Building Bazley's bound for ¹Σ⁺, ³Σ⁺ and ³Π in LiH₂³⁺ (line with spacings R and 3R/2, R = 1.25 bohr)

Two electrons move in the continuum around fixed nuclei: H(1), Li and H(2) lie on a line in that order, with spacings R and 3R/2, where R = 1.25. In atomic units Ĥ = h₁ + h₂ + 1/r₁₂, with h = −∇²/2 − 1/r_H(1) − 3/r_Li − 1/r_H(2). Energies omit the nuclear repulsion, 3/1.25 + 3/1.875 + 1/3.125 = 4.32. The point group is C∞v, of whose rotations about the z axis only multiples of 45° are used to sort the states. In each of the sectors ¹Σ⁺ (totally symmetric), ³Σ⁺ and ³Π (transforming like x), the levels are E₀ ≤ E₁ ≤ …, with each multiplet counted once. Which configurations carry the lower bound on E₀?

Bounds are rounded outwards (lower ones down, upper ones up). Gaps and percentages come from the printed numbers.

The states of h below −0.63 are counted by the eigenvalues above 1 of its Birman–Schwinger kernel. Expanding that in 1950 Sturmians, with a bound on the rest, shows that eigenvalue number 31 is at most 0.945, so there are only 30: 10×σ + 6×π + 3×δ + φ. Gaussian orbitals |i⟩ approximate those, and 6×σ + 3×π + δ more, marked °, allow for correlation. Bounds on their residuals prove h ≥ Σ eᵢ|i⟩⟨i| − 0.63(1 − P), where P projects on all 44. These are the main ones used below, with their radius about the centre of charge, their mean inverse distance from each kind of centre (which shows where they sit) and their e:

orbital | √⟨r²⟩ | ⟨1/r_H(1)⟩ | ⟨1/r_Li⟩ | ⟨1/r_H(2)⟩ | e
1σ | 0.596 | 0.82 | 3.00 | 0.53 | −5.840
2σ | 1.52 | 1.22 | 0.88 | 0.57 | −2.687
3σ | 1.81 | 0.61 | 0.85 | 0.90 | −2.342
1π | 1.54 | 0.62 | 0.86 | 0.46 | −2.169
4σ | 2.2 | 0.53 | 0.59 | 0.70 | −1.563
2π | 2.5 | 0.47 | 0.49 | 0.48 | −1.324
5σ | 3.0 | 0.48 | 0.50 | 0.41 | −1.247
6σ | 3.5 | 0.41 | 0.46 | 0.33 | −1.129
3π | 3.3 | 0.37 | 0.45 | 0.31 | −1.111
9σ | 5.3 | 0.27 | 0.29 | 0.25 | −0.717
10σ | 5.9 | 0.25 | 0.27 | 0.20 | −0.665
6π | 5.7 | 0.23 | 0.27 | 0.20 | −0.664
7π° | 3.1 | 0.64 | 0.61 | 0.44 | −0.199
13σ° | 3.0 | 0.49 | 0.58 | 1.41 | −0.149
14σ° | 2.9 | 0.96 | 1.13 | 0.41 | −0.039
9π° | 1.7 | 0.74 | 1.63 | 0.54 | 0.335
16σ° | 1.1 | 0.76 | 3.90 | 0.69 | 2.902

Without repulsion a configuration has its bare energy, the sum of its e. A state with an electron outside P is only known to lie above −5.840 − 0.63 = −6.470, a ceiling on every bound from these orbitals. Bazley's projection restores part of the repulsion: by Cauchy–Schwarz, 1/r₁₂ is at least the operator that is (Q r₁₂ Q)⁻¹ on a set Q of configurations and 0 elsewhere, so that replacement lowers every level. A bound is set either by an eigenvalue of the matrix inside Q or by something left outside. Q starts from the lowest configuration. Each later step adds the lowest one outside if that holds the bound down, and otherwise the one that gains most at that step. The first few give a certificate: with their bare energies D on a diagonal and a rounded matrix M ≥ Q r₁₂ Q, completing squares in D + M⁻¹ − x leaves as many negative ones as there are eigenvalues below x. That is done with the exact M⁻¹ and shown rounded, without terms under 0.0005, and rounding M and x can leave it a little below the table's row for the same configurations. The conclusions use each table's last row, and not these short certificates.

¹Σ⁺ has 16·17/2 (σ⊗σ) + 9·10/2 (π⊗π) + 4·5/2 (δ⊗δ) + 1·2/2 (φ⊗φ) = 192 configurations. From above, 256 correlated Gaussians give −9.9613, which leaves 1.7187 to recover from bare (1σ)².

added to Q | its bare energy | bound set by | E₀ ≥ | recovered
(1σ)² | −5.840 − 5.840 = −11.680 | Q's matrix | −10.311 | 79.7%
1σ 3σ | −5.840 − 2.342 = −8.182 | Q's matrix | −10.271 | 82.0%
1σ 16σ° | −5.840 + 2.902 = −2.938 | Q's matrix | −10.250 | 83.2%
1σ 6σ | −5.840 − 1.129 = −6.969 | Q's matrix | −10.237 | 84.0%
1σ 14σ° | −5.840 − 0.039 = −5.879 | Q's matrix | −10.226 | 84.6%
1σ 10σ | −5.840 − 0.665 = −6.505 | Q's matrix | −10.213 | 85.4%
1σ 13σ° | −5.840 − 0.149 = −5.989 | Q's matrix | −10.200 | 86.1%
all 192 |  | Q's matrix | −10.075 | 93.4%

For the first three, with x = −10.252:

rows of M | rows of M⁻¹, to four decimals | diagonal of D + M⁻¹ − x
0.731  −0.217  −0.097 | 1.4447  0.1847  0.1647 | 0.0167
−0.217  1.800  −0.115 | 0.1847  0.5834  0.0867 | 2.6534
−0.097  −0.115  0.980 | 0.1647  0.0867  1.0469 | 8.3609

The quadratic form is about 8.361(v₃ + 0.020v₁ + 0.010v₂)² + 2.652(v₂ + 0.069v₁)² + 0.0008v₁². Outside Q nothing is below 1σ 2σ at −8.527, so E₀ ≥ −10.252, against the table's −10.250.

³Σ⁺ has 16·15/2 (σ⊗σ) + 9·8/2 (π⊗π) + 4·3/2 (δ⊗δ) = 162 configurations. From above, 256 correlated Gaussians give −7.8031, which leaves 0.7239 to recover from bare 1σ 2σ.

added to Q | its bare energy | bound set by | E₀ ≥ | recovered
1σ 2σ | −5.840 − 2.687 = −8.527 | 1σ 3σ | −8.182 | 47.7%
1σ 3σ | −5.840 − 2.342 = −8.182 | Q's matrix | −7.877 | 89.8%
1σ 5σ | −5.840 − 1.247 = −7.087 | Q's matrix | −7.864 | 91.6%
2σ 3σ | −2.687 − 2.342 = −5.029 | Q's matrix | −7.856 | 92.7%
1σ 14σ° | −5.840 − 0.039 = −5.879 | Q's matrix | −7.852 | 93.2%
1σ 9σ | −5.840 − 0.717 = −6.557 | Q's matrix | −7.849 | 93.7%
1σ 4σ | −5.840 − 1.563 = −7.403 | Q's matrix | −7.846 | 94.1%
all 162 |  | Q's matrix | −7.811 | 98.9%

For the first three, with x = −7.865:

rows of M | rows of M⁻¹, to four decimals | diagonal of D + M⁻¹ − x
1.535  −0.066  −0.348 | 0.6707  0.0166  0.0817 | 0.0087
−0.066  1.836  0.169 | 0.0166  0.5481  −0.0308 | 0.2311
−0.348  0.169  2.824 | 0.0817  −0.0308  0.3660 | 1.1440

The quadratic form is about 1.144(v₃ + 0.071v₁ − 0.027v₂)² + 0.230(v₂ + 0.082v₁)² + 0.0013v₁². Outside Q nothing is below 1σ 4σ at −7.403, so E₀ ≥ −7.865, against the table's −7.864.

³Π has 16·9 (σ⊗π) + 9·4 (π⊗δ) + 4·1 (δ⊗φ) = 184 configurations. From above, 256 correlated Gaussians give −7.2990, which leaves 0.7100 to recover from bare 1σ 1π.

added to Q | its bare energy | bound set by | E₀ ≥ | recovered
1σ 1π | −5.840 − 2.169 = −8.009 | Q's matrix | −7.370 | 90.0%
1σ 3π | −5.840 − 1.111 = −6.951 | Q's matrix | −7.355 | 92.1%
3σ 1π | −2.342 − 2.169 = −4.511 | Q's matrix | −7.351 | 92.7%
1σ 9π° | −5.840 + 0.335 = −5.505 | Q's matrix | −7.347 | 93.2%
1σ 6π | −5.840 − 0.664 = −6.504 | Q's matrix | −7.341 | 94.1%
1σ 7π° | −5.840 − 0.199 = −6.039 | Q's matrix | −7.335 | 94.9%
1π 4σ | −2.169 − 1.563 = −3.732 | Q's matrix | −7.334 | 95.1%
all 184 |  | Q's matrix | −7.308 | 98.7%

For the first three, with x = −7.352:

rows of M | rows of M⁻¹, to four decimals | diagonal of D + M⁻¹ − x
1.565  −0.445  −0.169 | 0.6711  0.0952  0.0469 | 0.0141
−0.445  3.134  0.009 | 0.0952  0.3326  0.0055 | 0.7336
−0.169  0.009  2.399 | 0.0469  0.0055  0.4201 | 3.2611

The quadratic form is about 3.261(v₃ + 0.014v₁ + 0.002v₂)² + 0.734(v₂ + 0.130v₁)² + 0.0011v₁². Outside Q nothing is below 1σ 2π at −7.164, so E₀ ≥ −7.352, against the table's −7.351.

Taking out of the full Q every configuration with an orbital of one symmetry lowers the bounds by:

orbitals | ¹Σ⁺ | ³Σ⁺ | ³Π
σ | 1.605 (to bare (1σ)²) | 0.716 (to bare 1σ 2σ) | 0.701 (to bare 1σ 1π)
π | 0.043 | 0.007 | 0.701 (to bare 1σ 1π)
δ | 0.001 | under 0.001 | 0.007
φ | under 0.001 | unused | under 0.001

The full bounds took 32 s. In the vector that attains each (uncertified), the slack comes from the projected repulsion and from replacing h by e. Those two parts reach from the unrounded bound up to that vector's own true energy, and so need not add up to the gap to the Gaussians' upper bound. That gap is also given relative to the ionization energy (the ion's ground energy, from a separate trial function, less this level's upper bound: −5.839 + 9.961 = 4.122 for ¹Σ⁺, −5.839 + 7.803 = 1.964 for ³Σ⁺, −5.839 + 7.299 = 1.460 for ³Π).

sector | leading weights | true − projected repulsion | ⟨h₁ + h₂⟩ − bare | gap
¹Σ⁺ | (1σ)² 0.979, 1σ 3σ 0.012 | 1.6320 − 1.5119 = 0.1201 | 0.0077 | 0.1137 (2.8%)
³Σ⁺ | 1σ 2σ 0.966, 1σ 3σ 0.012, 1σ 5σ 0.011 | 0.6829 − 0.6770 = 0.0059 | 0.0042 | 0.0079 (0.40%)
³Π | 1σ 1π 0.959, 1σ 3π 0.033, 1σ 6π 0.0023 | 0.6566 − 0.6501 = 0.0065 | 0.0052 | 0.0090 (0.62%)